Ground state of 6 particles with the Riesz repulsion 1/r² on a prolate spheroid

6 identical classical particles lie on the spheroid ρ² + (z/2)² = 1 (ρ is the distance from the z axis). Each of the 15 pairs adds v = 1/r², with r the straight-line distance. Enclose the lowest energy E₀ over all configurations.

Bounds, including the cost of any other n, are rounded outwards (lower ones down, upper ones up) after allowing for numerical error, which can move even a round value. Gaps come from the printed bounds.

The tangent in r² at r = 3.1 gives v ≥ 0.20811 − 0.010829r² (rounded outwards). All points lie in a ball of squared radius 4, so Σ_pairs r² ≤ 144, and E₀ ≥ 1.56. A regular 6-gon at ρ = 1 has the distances 1, 1.732, 2. Unrounded, they give v = 1.000, 0.3333, 0.2500, so E₀ ≤ 8.76.

The best of 600 numerical descents (point group D2d), with its particles grouped by place on the meridian, and with distances and energies from the unrounded positions:
particles | ρ | z | azimuths φ (°) | nearest r | Σv within
1 | 0 | 2 | – | 1.652 | 0
2 | 0.946 | 0.646 | 0 180 | 1.652 | 0.279117
2 | 0.946 | −0.646 | 90 270 | 1.652 | 0.279117
1 | 0 | −2 | – | 1.652 | 0
Pairs between rows add 0.732845 (1 with 2), 0.253267 (1 with 3), 0.062500 (1 with 4), 1.155918 (2 with 3), 0.253267 (2 with 4), 0.732845 (3 with 4). The total, verified and rounded up, gives E₀ ≤ 3.74888.

Let K(x, x′) = Σ_m K_m(s, s′) cos m(φ − φ′), s being the place on the meridian. If each K_m is a positive semidefinite form in a few functions of s, then Σ_ij K, with i = j included, is a sum of squares. Subtracting it and sharing the one-body terms among the pairs gives E₀ ≥ 15 min [v − 2K(x, x′) + W(x) + W(x′)] with W = −K(x, x)/5. With functions adapted to the trial configuration above, a semidefinite program picks K at sampled positions, and the minimum is then bounded rigorously on small cells that cover all positions. Its dual, the relaxed optimum, is a pair distribution that no configuration need have. The table gives its (uncertified) particle count and mean z in zones cut midway between the rows above. Gaps are relative to 6a|v′(a)| = 4.41, with a = 1.65 the median nearest distance.
functions for m = 0, 1, … | relaxed optimum | lower bound | gap | seconds
3 1 | 1.51 at 1.88, 1.5 at 0.7, 1.49 at −0.71, 1.5 at −1.87 | 3.170 | 13% | 5.1
5 2 | 1.17 at 1.94, 1.84 at 0.42, 1.82 at −0.42, 1.17 at −1.94 | 3.6587 | 2.0% | 5.0
6 4 2 1 | 1.03 at 1.99, 1.96 at 0.6, 1.98 at −0.59, 1.03 at −1.98 | 3.7311 | 0.40% | 4.9
8 6 5 3 1 | 1 at 2, 2 at 0.65, 2 at −0.65, 1 at −2 | 3.74825 | 0.014% | 8.0

Most of the best kernel's gap of 0.00063 is lost in passing from sampled positions to whole cells.

The number n of particles with |z| < 2 cos(7π/32) ≈ 1.546 is 4 in the trial and 4 in the best kernel's relaxed optimum. Once n is fixed, pairs with two, one or no particles there can have separate minima. For n = 4 a new kernel gives 6 × 0.247947 + 8 × 0.25206574 + 1 × 0.24395884 ≥ 3.74816. One more kernel is made for n = 0 to 3 together and one for n = 5 to 6 together (17 s in all), and each n takes the best bound from any kernel, the earlier ones included:
n | E, at least
0 to 1 | 4.04940
2 | 3.95481
3 | 3.84203
4 | 3.74825
5 | 3.81835
6 | 3.88444
Every ground state thus has n = 4, and any other n costs at least 0.069 more. In all, 3.74825 ≤ E₀ ≤ 3.74888, a gap of 0.014% against the tangent's 50%.